42 electrons in a two-dimensional parabolic dot

N = 42 electrons have H = Σ½(pᵢ² + rᵢ²) + ΣV(rᵢⱼ) on ℝ², in oscillator units, with V = 0.25/r for each of 861 pair distances r. The ratio of the oscillator length to the effective Bohr radius is thus 0.25. E is the ground-state energy.

Bounds are rounded outwards (lower ones down, upper ones up), and the constants in the tangent and Onsager bounds in the safe direction. Gaps come from the printed numbers.

Filling shells gives 2 × 1 + 4 × 2 + 6 × 3 + 8 × 4 + 10 × 5 + 12 × 6 = 182 for V = 0, of which 181 is internal. Keeping fractions x of the internal kinetic energy and y of the trap leaves 181√(xy).

Tangent: convexity in r² gives 1/r ≥ 3/(2 × 3.25) − r²/(2 × 3.25³). Over 861 pairs that uses 42 × 0.25/3.25³ ≤ 0.30588 of the trap, so E ≥ 1 + 181√0.69412 + 322.875/3.25, at least 251.14.

Pairs: give them 0.02 of the kinetic energy and 0.32 of the trap, as 0.04p²/42 + 0.32r²/84 + 0.25/r each. Its levels are certified to be at least 0.1204 if even and 0.1205 if odd, and the Young diagram [2²¹] allows the most even pairs, (861 − 399)/2 = 231. So E ≥ 1 + 181√(0.98 × 0.68) + 231 × 0.1204 + 630 × 0.1205 ≥ 252.48. Giving them everything, as Hall and Post do, yields 190.07.

Onsager: centre a countercharge 42 on the centre of mass, ρ = 0, with surface density ∝ √(4.1² − ρ²). In the plane its potential is at least 31.5π(1 − ρ²/33.62)/4.1, and its self-energy is 529.2π/4.1. Spreading each electron on a sphere of radius 4.1/√126 costs at most √126/4.1. As field energy is positive, ΣV + 0.358963 × ½Σρᵢ² ≥ 0.25 × (608.2429 − 114.9876) up to rounding, so E ≥ 1 + 181√0.641037 + 123.3138, at least 269.23.

From above, take the closed-shell determinant at internal frequency Ω. By relative quanta q, with 1/r in units of √(πΩ/2):
q | pairs | ⟨1/r⟩ | product
0 | 12495/256 | 1 | 48.809
1 | 25011/128 | 1/2 | 97.699
2 | 18081/256 | 1/2 | 35.314
3 | 6363/32 | 3/8 | 74.566
4 | 7455/128 | 3/8 | 21.841
5 | 9009/64 | 5/16 | 43.989
6 | 4557/128 | 5/16 | 11.125
7 | 2331/32 | 35/128 | 19.918
8 | 3843/256 | 35/128 | 4.105
9 | 2835/128 | 63/256 | 5.451
10 | 693/256 | 63/256 | 0.666
The sum is 363.483, so the energy is 1 + 90.5(Ω + 1/Ω) + 113.890√Ω, and Ω = 0.76 gives E ≤ 288.15.

Relative to the shift 288.15 − 182, the gaps are 35% for the tangent, 34% for pairs and 18% for Onsager, so 269.23 ≤ E ≤ 288.15.

For other N:
N | free | tangent point | tangent bound | radius | Onsager | Ω | upper
21 | 65 | 2.75 | 84.97 | 3.5 | 87.60 | 0.8 | 95.38
41 | 176 | 3.25 | 242.17 | 4.05 | 259.23 | 0.76 | 277.59
43 | 189 | 3.3 | 261.00 | 4.1 | 280.12 | 0.76 | 299.63
84 | 516 | 3.9 | 750.11 | 4.85 | 833.99 | 0.73 | 879.38